The spectral gap from a supersymmetric partner

(a) On the line let W = 3x³ − x/2 and H₋ = −d²/dx² + W² − W′. Its gap Δ is the slowest relaxation rate of the diffusion dX = −2W(X)dt + √2·dB. Bound Δ.
(b) As in (a), with W = 3x³ − x.
(c) As in (a), with W = 3x³ − 3x/2.

Bounds are rounded outwards (lower ones down, upper ones up). Percentages come from the rounded numbers as printed.

(a) With Q = d/dx + W, H₋ = Q†Q annihilates the normalizable exp(−∫W). QQ† has the same spectrum without that zero, so Δ is the lowest level of H = QQ† = −d²/dx² + V, with V = W² + W′. V and its ground state are even, so only x > 0 is written. For x > 0, V = 9x⁶ − 3x⁴ + 37x²/4 − 1/2.

The Bakry–Émery bound Δ ≥ inf 2W′ says nothing, as 2W′ = 18x² − 1 gets down to about −1.0.

For real w(x), integrating ‖ψ′ + wψ‖² by parts gives H = A†A + U, with A = d/dx + w and U = V + w′ − w² (w(0) = 0 leaves no boundary term). As A†A ≥ 0, Δ ≥ inf U, and a number lies under U if the difference can be written with no negative term.

With w = ax, U = 9x⁶ − 3x⁴ + (37/4 − a²)x² + a − 1/2, and inf U is largest near a = 3.00. For w = 3x,
  w′ = 3 and w² = 9x²
  U = 9x⁶ − 3x⁴ + x²/4 + 5/2
  U − 5/2 = 9x⁶ − 3x⁴ + x²/4 = 9x²(x² − 1/6)² ≥ 0
so Δ ≥ 5/2 = 2.5.

With w = bx³ + ax, U = (9 − b²)x⁶ − (2ab + 3)x⁴ + (−a² + 3b + 37/4)x² + a − 1/2, and inf U is largest near a = 3.12 and b = 0.708. For w = 7x³/10 + 78x/25,
  w′ = 21x²/10 + 78/25 and w² = 49x⁶/100 + 546x⁴/125 + 6084x²/625
  U = 851x⁶/100 − 921x⁴/125 + 4039x²/2500 + 131/50
  U − 131/50 = 851x⁶/100 − 921x⁴/125 + 4039x²/2500 = (851/100)x²(x² − 1842/4255)² + 1769x²/85100 ≥ 0
so Δ ≥ 131/50 = 2.62.

No orthogonality is needed for an upper bound on the partner. Take ψ = (1 + x²)φ with φ = e^(−21x²/8), so that ψ′/φ = −21x³/4 − 13x/4. Averaging over the normalized φ², ⟨xⁿ⁺²⟩/⟨xⁿ⟩ = 2(n + 1)/21, so ⟨x²⟩ = 2/21, ⟨x⁴⟩ = 4/147, ⟨x⁶⟩ = 40/3087, ⟨x⁸⟩ = 80/9261 and ⟨x¹⁰⟩ = 160/21609. Then
  norm = ⟨x⁴ + 2x² + 1⟩ = 4/147 + 4/21 + 1 = 179/147
  kinetic = ⟨441x⁶/16 + 273x⁴/8 + 169x²/16⟩ = 5/14 + 13/14 + 169/168 = 55/24
  potential = ⟨9x¹⁰ + 15x⁸ + 49x⁶/4 + 15x⁴ + 33x²/4 − 1/2⟩ = 160/2401 + 400/3087 + 10/63 + 20/49 + 11/14 − 1/2 = 22664/21609
and Δ ≤ (55/24 + 22664/21609)/(179/147) < 2.744.

So 2.620 ≤ Δ ≤ 2.744, a gap of 4.5% of Δ itself. Numerically (uncertified) Δ ≈ 2.7341. On the same scale the lower bounds 2.500 and 2.620 miss it by 8.6% and 4.2%, and the upper by 0.36%.

(b) For x > 0, V = 9x⁶ − 6x⁴ + 10x² − 1.

The Bakry–Émery bound Δ ≥ inf 2W′ says nothing, as 2W′ = 18x² − 2 gets down to about −2.0.

With w = ax, U = 9x⁶ − 6x⁴ + (10 − a²)x² + a − 1, and inf U is largest near a = 3.00. For w = 3x,
  w′ = 3 and w² = 9x²
  U = 9x⁶ − 6x⁴ + x² + 2
  U − 2 = 9x⁶ − 6x⁴ + x² = 9x²(x² − 1/3)² ≥ 0
so Δ ≥ 2.

With w = kx³ + bx² + ax, U = (9 − k²)x⁶ − 2bkx⁵ − (2ak + b² + 6)x⁴ − 2abx³ + (−a² + 3k + 10)x² + 2bx + a − 1, and inf U is largest near a = 3.24, b = −0.725 and k = 1.26. For w = 3x³/2 − x² + 10x/3,
  w′ = 9x²/2 − 2x + 10/3 and w² = 9x⁶/4 − 3x⁵ + 11x⁴ − 20x³/3 + 100x²/9
  U = 27x⁶/4 + 3x⁵ − 17x⁴ + 20x³/3 + 61x²/18 − 2x + 7/3
  U − 25/12 = (x − 3/4)²[(x − 1/4)²(27x²/4 + 33x/2 + 425/64) + (5/64)(x − 7/12)²] + x²/1024 + x/768 + 13/8192 ≥ 0
so Δ ≥ 25/12 > 2.083.

Take ψ = (1 + x²)φ with φ = e^(−5x²/2), so that ψ′/φ = −5x³ − 3x. Averaging over the normalized φ², ⟨xⁿ⁺²⟩/⟨xⁿ⟩ = (n + 1)/10, so ⟨x²⟩ = 1/10, ⟨x⁴⟩ = 3/100, ⟨x⁶⟩ = 3/200, ⟨x⁸⟩ = 21/2000 and ⟨x¹⁰⟩ = 189/20000. Then
  norm = ⟨x⁴ + 2x² + 1⟩ = 3/100 + 1/5 + 1 = 123/100
  kinetic = ⟨25x⁶ + 30x⁴ + 9x²⟩ = 3/8 + 9/10 + 9/10 = 87/40
  potential = ⟨9x¹⁰ + 12x⁸ + 7x⁶ + 13x⁴ + 8x² − 1⟩ = 1701/20000 + 63/500 + 21/200 + 39/100 + 4/5 − 1 = 10121/20000
and Δ ≤ (87/40 + 10121/20000)/(123/100) = 53621/24600 < 2.180.

So 2.083 ≤ Δ ≤ 2.180, a gap of 4.5% of Δ itself. Numerically (uncertified) Δ ≈ 2.1725. On the same scale the lower bounds 2.000 and 2.083 miss it by 7.9% and 4.1%, and the upper by 0.35%.

(c) For x > 0, V = 9x⁶ − 9x⁴ + 45x²/4 − 3/2.

The Bakry–Émery bound Δ ≥ inf 2W′ says nothing, as 2W′ = 18x² − 3 gets down to about −3.0.

With w = ax, U = 9x⁶ − 9x⁴ + (45/4 − a²)x² + a − 3/2, and inf U is largest near a = 3.00. For w = 3x,
  w′ = 3 and w² = 9x²
  U = 9x⁶ − 9x⁴ + 9x²/4 + 3/2
  U − 3/2 = 9x⁶ − 9x⁴ + 9x²/4 = 9x²(x² − 1/2)² ≥ 0
so Δ ≥ 3/2 = 1.5.

Take ψ = (1 + 3x²/4)φ with φ = e^(−9x²/4), so that ψ′/φ = −27x³/8 − 3x. Averaging over the normalized φ², ⟨xⁿ⁺²⟩/⟨xⁿ⟩ = (n + 1)/9, so ⟨x²⟩ = 1/9, ⟨x⁴⟩ = 1/27, ⟨x⁶⟩ = 5/243, ⟨x⁸⟩ = 35/2187 and ⟨x¹⁰⟩ = 35/2187. Then
  norm = ⟨9x⁴/16 + 3x²/2 + 1⟩ = 1/48 + 1/6 + 1 = 19/16
  kinetic = ⟨729x⁶/64 + 81x⁴/4 + 9x²⟩ = 15/64 + 3/4 + 1 = 127/64
  potential = ⟨81x¹⁰/16 + 135x⁸/16 + 117x⁶/64 + 225x⁴/32 + 9x² − 3/2⟩ = 35/432 + 175/1296 + 65/1728 + 25/96 + 1 − 3/2 = 73/5184
and Δ ≤ (127/64 + 73/5184)/(19/16) = 2590/1539 < 1.683.

So 1.500 ≤ Δ ≤ 1.683, a gap of 11% of Δ itself. Numerically (uncertified) Δ ≈ 1.6737. On the same scale the lower bound misses it by 10%, and the upper by 0.56%.